Bosons with three-body repulsion on the plane of coupled ladders at fixed chemical potential: moment bootstrap

Each site of the infinite plane of coupled ladders (a square lattice whose horizontal bonds are, column by column, rungs and links) holds any number of bosons, n = b†b. A site has 2 leg bonds, 1 rung bond and 1 link bond.
H = −Σ_leg (b_i†b_j + h.c.) − ¼ Σ_rung (b_i†b_j + h.c.) − ¼ Σ_link (b_i†b_j + h.c.) + (3/2) Σ n_i(n_i − 1) + Σ n_i(n_i − 1)(n_i − 2) − Σ n_i.
Bound e, the lowest energy per site over all particle numbers.

Bounds and proved ranges are rounded outwards (lower ends down, upper ends up). Gaps come from the rounded bounds.

For a first lower bound, dropping (b_i − b_j)†(b_i − b_j) ≥ 0 from every bond leaves (3/2)n(n − 1) + n(n − 1)(n − 2) − (7/2)n on each site. For n = 0, 1, 2, … this convex function starts 0, −7/2, −4, 9/2, 28, so e ≥ −4.

Trial states give the upper bounds −2.404 from a mean-field product with ⟨n⟩ = 1.20 and |⟨b⟩| = 0.98; −2.478 from a product of clusters of 4 sites.

The bootstrap works with the moments of a large periodic lattice's ground state, which stays a ground state when averaged over the space group, complex conjugation and the global phase. Let 1 be a neighbour of site 0 across a leg bond, 2 be a neighbour across a rung bond and 3 be a neighbour across a link bond, and average over the choices. Then
e = −⟨n⟩ + (3/2)⟨b†²b²⟩ + ⟨b†³b³⟩ − 2⟨b₀†b₁⟩ − ¼⟨b₀†b₂⟩ − ¼⟨b₀†b₃⟩.
Minimizing this under constraints that the ground state obeys gives a lower bound. For any operators O, the matrix ⟨O†O′⟩ is positive (positivity), and ⟨[H, O]⟩ = 0 (stationarity). As no O can lower the energy, the matrix G(O, O′) = ½⟨O†[H, O′] + O′†[H, O]⟩ is positive too (stability). For example,
G(b, b) = ⟨n⟩ − 3⟨b†²b²⟩ − 3⟨b†³b³⟩ + 2⟨b₀†b₁⟩ + ¼⟨b₀†b₂⟩ + ¼⟨b₀†b₃⟩
G(b†, b†) = −1 + 5⟨n⟩ + 12⟨b†²b²⟩ + 3⟨b†³b³⟩ − 2⟨b₀†b₁⟩ − ¼⟨b₀†b₂⟩ − ¼⟨b₀†b₃⟩
G(n, n) = 2⟨b₀†b₁⟩ + ¼⟨b₀†b₂⟩ + ¼⟨b₀†b₃⟩
G(b², b²) = −⟨b†²b²⟩ − 12⟨b†³b³⟩ − 6⟨b†⁴b⁴⟩ + 4⟨b₀†²b₀b₁⟩ + ½⟨b₀†²b₀b₂⟩ + ½⟨b₀†²b₀b₃⟩
G(b†b², b†b²) = −2⟨b†²b²⟩ − 20⟨b†³b³⟩ − 18⟨b†⁴b⁴⟩ − 3⟨b†⁵b⁵⟩ + 4⟨b₀†²b₀b₁⟩ + ½⟨b₀†²b₀b₂⟩ + ½⟨b₀†²b₀b₃⟩ + 2⟨b₀†³b₀²b₁⟩ + ¼⟨b₀†³b₀²b₂⟩ + ¼⟨b₀†³b₀²b₃⟩
G(b†², b†²) = 2 + 76⟨n⟩ + 145⟨b†²b²⟩ + 60⟨b†³b³⟩ + 6⟨b†⁴b⁴⟩ − 8⟨b₀†b₁⟩ − ⟨b₀†b₂⟩ − ⟨b₀†b₃⟩ − 4⟨b₀†²b₀b₁⟩ − ½⟨b₀†²b₀b₂⟩ − ½⟨b₀†²b₀b₃⟩
G(b, b†b²) = −2⟨b†²b²⟩ − 9⟨b†³b³⟩ − 3⟨b†⁴b⁴⟩ + 2⟨b₀†²b₀b₁⟩ + ¼⟨b₀†²b₀b₂⟩ + ¼⟨b₀†²b₀b₃⟩

The first rung is positivity for the operators 1, b₀², b₀³, and b, b† and n on site 0 and its 4 neighbours. Later rungs add stationarity and stability, which grow with the moments in use, and these groups of operators with their adjoints (not counting any that the first rung has):
hops (8 operators): b_i†b_j, n_j on bonds at site 0
far (40 operators): b within three steps
two-step (28 operators): b_i†b_k for two-step paths that contain site 0
cubics (42 operators): b_i, n_i b_i, n_i b_j, b_i†b_j² on the hops' bonds
pairs (17 operators): b_i², b_i b_j there
quartics (25 operators): b_i†²b_i², b_i†²b_i b_j, n_i n_j there
integers: ⟨O†(n₀ − m)(n₀ − m − 1)O′⟩ is positive, for m = 0…3 and O of degree 2 or less
Each dual certificate is checked in interval arithmetic. Its residual is controlled by a priori bounds ⟨b†ᵏbᵏ⟩ ≤ 2.2, 2.6, 2.9, 4.0, … for k = 1, 2, …, which follow from G(bᵏ, bᵏ) ≥ 0.

Each row keeps the earlier constraints. Where there was a choice, the first column shows the gap that each candidate would leave, and the best was taken. Gaps to −2.478 are relative to the size of the best trial state's hopping energy, which is 2.47.
gap if added | added | moments | largest matrix | e ≥ | gap | seconds (other candidates excluded)
– | first rung | 17 | 6 | −4.167 | 68% | 0.03
– | stationarity and stability | 39 | 6 | −4.167 | 68% | 0.04
hops 26%, far 68%, two-step 40%, cubics 12%, pairs 68%, quartics 62%, integers 61%* | cubics | 156 | 26 | −2.778 | 12% | 0.1
hops 11%, far 10%, two-step 11%, pairs 12%, quartics 12%, integers 12% | far | 378 | 46 | −2.727 | 10% | 0.4
hops 9.0%, two-step 8.9%, pairs 10%, quartics 9.5%, integers 10% | two-step | 452 | 46 | −2.697 | 8.9% | 0.4
hops 8.3%, pairs 8.8%, quartics 8.5%, integers 8.1% | integers | 510 | 46 | −2.678 | 8.1% | 0.6
hops 6.7%, pairs 8.0%, quartics 7.2% | hops | 590 | 46 | −2.644 | 6.7% | 1
pairs 6.7%, quartics 5.7% | quartics | 1190 | 67 | −2.619 | 5.7% | 3
– | pairs | 1213 | 67 | −2.617 | 5.6% | 5
The last rung has 67 stationarity equations. Its gap is 7.4% without integers, 7.4% without cubics, 7.0% without far, 7.0% without hops, 6.9% without two-step, 6.7% without stability, 6.7% without quartics, 5.7% without pairs and still 5.6% without stationarity. An asterisk means that the solver stalled short of the optimum, and the entry is the best that was certified with those constraints or some of them.

Some optimal moments of the first and last rungs follow. They are uncertified, and quantities at an optimum use their unrounded values. Extremizing a moment on the last rung, with the energy held below the best trial state's, proves a range for it. A dash marks a first-rung moment that isn't in e, or a range that wasn't calculated.
moment | first rung | last rung | proved range
⟨n⟩ | 1.67 | 1.25 | 0.99 to 1.45
⟨b†²b²⟩ | 1.11 | 0.76 | 0.39 to 1.07
⟨b₀†b₁⟩ | 1.67 | 1.06 | 0.85 to 1.18
⟨b₀†b₂⟩ | 1.667 | 0.956 | –
⟨b₀†b₃⟩ | 1.667 | 0.956 | –
⟨n₀n₁⟩ | – | 1.443 | –
⟨b†³b³⟩ | 0.000 | 0.096 | –
The bounds leave open whether the density is exactly 1. In all, −2.617 ≤ e ≤ −2.478. Fitted to the last rung's moments, the operator A ≈ b₀ + 0.44n₀b₀ − 0.65 Σ_leg b_j − 0.24 Σ_rung b_j − 0.24 Σ_link b_j + 0.17n₀ Σ_leg b_j + 0.089n₀ Σ_rung b_j + 0.089n₀ Σ_link b_j − 0.08 Σ_leg n_j b_j − 0.029 Σ_rung n_j b_j − 0.029 Σ_link n_j b_j has ⟨A†A⟩ = 0.0052 before rounding, against 1.3 for its first term alone, so its square is a nearly tight constraint.

With stationarity, stability, cubics, far and two-step added, at other chemical potentials:
coefficient of Σ n | e ≥ | trial state's e | ⟨n⟩
1/2 | −1.06 | −0.92 | 0.60 to 1.13
−1/4 | −1.81 | −1.63 | 0.79 to 1.36
−7/4 | −3.71 | −3.44 | 1.09 to 1.70
−5/2 | −4.83 | −4.52 | 1.22 to 1.83